Anticommuting sets for the transverse-field Ising model on an infinite diamond chain

Each site has a spin ½ with Pauli matrices X, Y, Z, and a string is a product of these. H is the sum of h over all shifts of the site numbers by multiples of 3. Enclose the ground-state energy per cell, e₀, for
  (a) h = −4Z₁Z₂ − 4Z₁Z₃ − 4Z₂Z₃ − Z₂Z₄ − Z₃Z₄ − 2X₁ − X₂ − X₃
  (b) h = Z₁Z₂ + Z₁Z₃ − 3Z₂Z₃ + Z₂Z₄ + Z₃Z₄ − 2X₁ − 2X₂ − 2X₃
  (c) h = −Z₁Z₂ − Z₁Z₃ − Z₂Z₃ − Z₂Z₄ − Z₃Z₄ − X₁ − X₂ − X₃

Bounds are rounded outwards (lower ones down, upper ones up). Percentages come from the rounded numbers as printed.

(a) Giving each term its own lowest eigenvalue, e₀ ≥ −18. After averaging the state over shifts, a string and its shifts have the same mean. These terms anticommute:
  Z₁Z₂ with X₁, X₂
  Z₁Z₃ with X₁, X₃
  Z₂Z₃ with X₂, X₃
  Z₂Z₄ with X₂, X₄
  Z₃Z₄ with X₃, X₄
A sum Σ aP of mutually anticommuting strings squares to Σ a², so it is at least −√(Σ a²). Splitting the terms into such groups,
  −2X₁ − 4Z₁Z₂ ≥ −√(4 + 16) = −2√5
  −X₂ − 4Z₂Z₃ ≥ −√(1 + 16) = −√17
  −X₃ − 4Z₁Z₃ ≥ −√(1 + 16) = −√17
  −Z₂Z₄ − Z₃Z₄ ≥ −2 (term by term)
and e₀ ≥ −2 − 2√5 − 2√17 ≥ −14.7184.

Putting a = ⟨P⟩ gives Σ⟨P⟩² ≤ 1 on any such set. These inequalities can be added with weights, even where the sets overlap. The weighted sets
  4 × {Z₁Z₂, X₁}
  3 × {Z₁Z₃, X₁}
  1 × {Z₁Z₃, X₃}
  3 × {Z₂Z₃, X₂}
  1 × {Z₂Z₃, X₃}
  1 × {Z₂Z₄, X₂}
  1 × {Z₃Z₄, X₃}
add up to 4⟨Z₁Z₂⟩² + 4⟨Z₁Z₃⟩² + 4⟨Z₂Z₃⟩² + ⟨Z₂Z₄⟩² + ⟨Z₃Z₄⟩² + 7⟨X₁⟩² + 4⟨X₂⟩² + 3⟨X₃⟩² ≤ 14. By Cauchy–Schwarz, with each squared coupling divided by its coefficient in that sum,
  ⟨h⟩² ≤ 14·(16/4 + 16/4 + 16/4 + 1 + 1 + 4/7 + 1/4 + 1/3) = 1273/6,
so e₀ ≥ −14.5660.

For an upper bound, start from the uniform mixture with Z₁Z₂ = Z₁Z₃ = Z₃Z₄ = 1, repeated every three sites. With c = cos θ and s = sin θ, U = exp(iθG/2) has U†PU = cP + i·sPG if P anticommutes with G. Apply U, with all its repeats, for
  G = Y₁Z₂, c₁ = 40/41, s₁ = −9/41
Only products of the fixed strings have nonzero means in the starting state, so ⟨Z₁Z₂⟩ = ⟨Z₁Z₃⟩ = ⟨Z₂Z₄⟩ = ⟨Z₃Z₄⟩ = c₁ = 40/41, ⟨Z₂Z₃⟩ = 1, ⟨X₁⟩ = −s₁ = 9/41, ⟨X₂⟩ = ⟨X₃⟩ = 0. This gives ⟨h⟩ = −4·(40/41) − 4·(40/41) − 4 − 40/41 − 40/41 − 2·(9/41) = −582/41 ≤ −14.1951.

Hence −14.5660 ≤ e₀ ≤ −14.1951, a gap of 2.6% of the trial energy's depth below the spectrum's mean (at 0). A ring of 12 sites gives −14.311 (uncertified).

(b) Term by term, e₀ ≥ −13. Grouping the terms,
  −2X₁ + Z₁Z₂ ≥ −√(4 + 1) = −√5
  −2X₂ − 3Z₂Z₃ ≥ −√(4 + 9) = −√13
  −2X₃ + Z₁Z₃ ≥ −√(4 + 1) = −√5
  Z₂Z₄ + Z₃Z₄ ≥ −2 (term by term)
and e₀ ≥ −2 − 2√5 − √13 ≥ −10.0777.

The weighted sets
  3 × {Z₁Z₂, X₁}
  3 × {Z₁Z₃, X₁}
  5 × {Z₂Z₃, X₂}
  4 × {Z₂Z₃, X₃}
  2 × {Z₂Z₄, X₂}
  1 × {Z₂Z₄, X₄}
  3 × {Z₃Z₄, X₃}
add up to 3⟨Z₁Z₂⟩² + 3⟨Z₁Z₃⟩² + 9⟨Z₂Z₃⟩² + 3⟨Z₂Z₄⟩² + 3⟨Z₃Z₄⟩² + 7⟨X₁⟩² + 7⟨X₂⟩² + 7⟨X₃⟩² ≤ 21. By Cauchy–Schwarz,
  ⟨h⟩² ≤ 21·(1/3 + 1/3 + 9/9 + 1/3 + 1/3 + 4/7 + 4/7 + 4/7) = 85,
so e₀ ≥ −√85 ≥ −9.2196.

For an upper bound, take these blocks side by side (unnormalized, with Z = 1 on ↑), repeated every three sites:
  |↑⟩ + 4|↓⟩ on site 1, with ⟨X₁⟩ = 8/17, ⟨Z₁⟩ = −15/17
  5|↑⟩ + |↓⟩ on site 2, with ⟨X₂⟩ = 5/13, ⟨Z₂⟩ = 12/13
  5|↑⟩ + |↓⟩ on site 3, with ⟨X₃⟩ = 5/13, ⟨Z₃⟩ = 12/13
A term's mean is the product of its parts' means in the blocks. This gives ⟨h⟩ = (−15/17)·(12/13) + (−15/17)·(12/13) − 3·(12/13)·(12/13) + (12/13)·(−15/17) + (12/13)·(−15/17) − 2·(8/17) − 2·(5/13) − 2·(5/13) ≤ −8.2937.

Hence −9.2196 ≤ e₀ ≤ −8.2937, a gap of 11% of the trial energy's depth below the spectrum's mean (at 0). A ring of 12 sites gives −8.359.

(c) Term by term, e₀ ≥ −8. Grouping the terms,
  −X₁ − Z₁Z₂ ≥ −√(1 + 1) = −√2
  −X₂ − Z₂Z₃ ≥ −√(1 + 1) = −√2
  −X₃ − Z₁Z₃ ≥ −√(1 + 1) = −√2
  −Z₂Z₄ − Z₃Z₄ ≥ −2 (term by term)
and e₀ ≥ −2 − 3√2 ≥ −6.2427.

The weighted sets
  3 × {Z₁Z₂, X₁}
  2 × {Z₁Z₃, X₁}
  1 × {Z₁Z₃, X₃}
  2 × {Z₂Z₃, X₂}
  1 × {Z₂Z₃, X₃}
  3 × {Z₂Z₄, X₂}
  3 × {Z₃Z₄, X₃}
add up to 3⟨Z₁Z₂⟩² + 3⟨Z₁Z₃⟩² + 3⟨Z₂Z₃⟩² + 3⟨Z₂Z₄⟩² + 3⟨Z₃Z₄⟩² + 5⟨X₁⟩² + 5⟨X₂⟩² + 5⟨X₃⟩² ≤ 15. By Cauchy–Schwarz,
  ⟨h⟩² ≤ 15·(1/3 + 1/3 + 1/3 + 1/3 + 1/3 + 1/5 + 1/5 + 1/5) = 34,
so e₀ ≥ −√34 ≥ −5.8310.

For an upper bound, take these blocks side by side, repeated every three sites:
  7|↑⟩ + |↓⟩ on site 1, with ⟨X₁⟩ = 7/25, ⟨Z₁⟩ = 24/25
  6|↑⟩ + |↓⟩ on site 2, with ⟨X₂⟩ = 12/37, ⟨Z₂⟩ = 35/37
  6|↑⟩ + |↓⟩ on site 3, with ⟨X₃⟩ = 12/37, ⟨Z₃⟩ = 35/37
This gives ⟨h⟩ = −(24/25)·(35/37) − (24/25)·(35/37) − (35/37)·(35/37) − (35/37)·(24/25) − (35/37)·(24/25) − 7/25 − 12/37 − 12/37 ≤ −5.4558.

Hence −5.8310 ≤ e₀ ≤ −5.4558, a gap of 6.9% of the trial energy's depth below the spectrum's mean (at 0). A ring of 12 sites gives −5.462.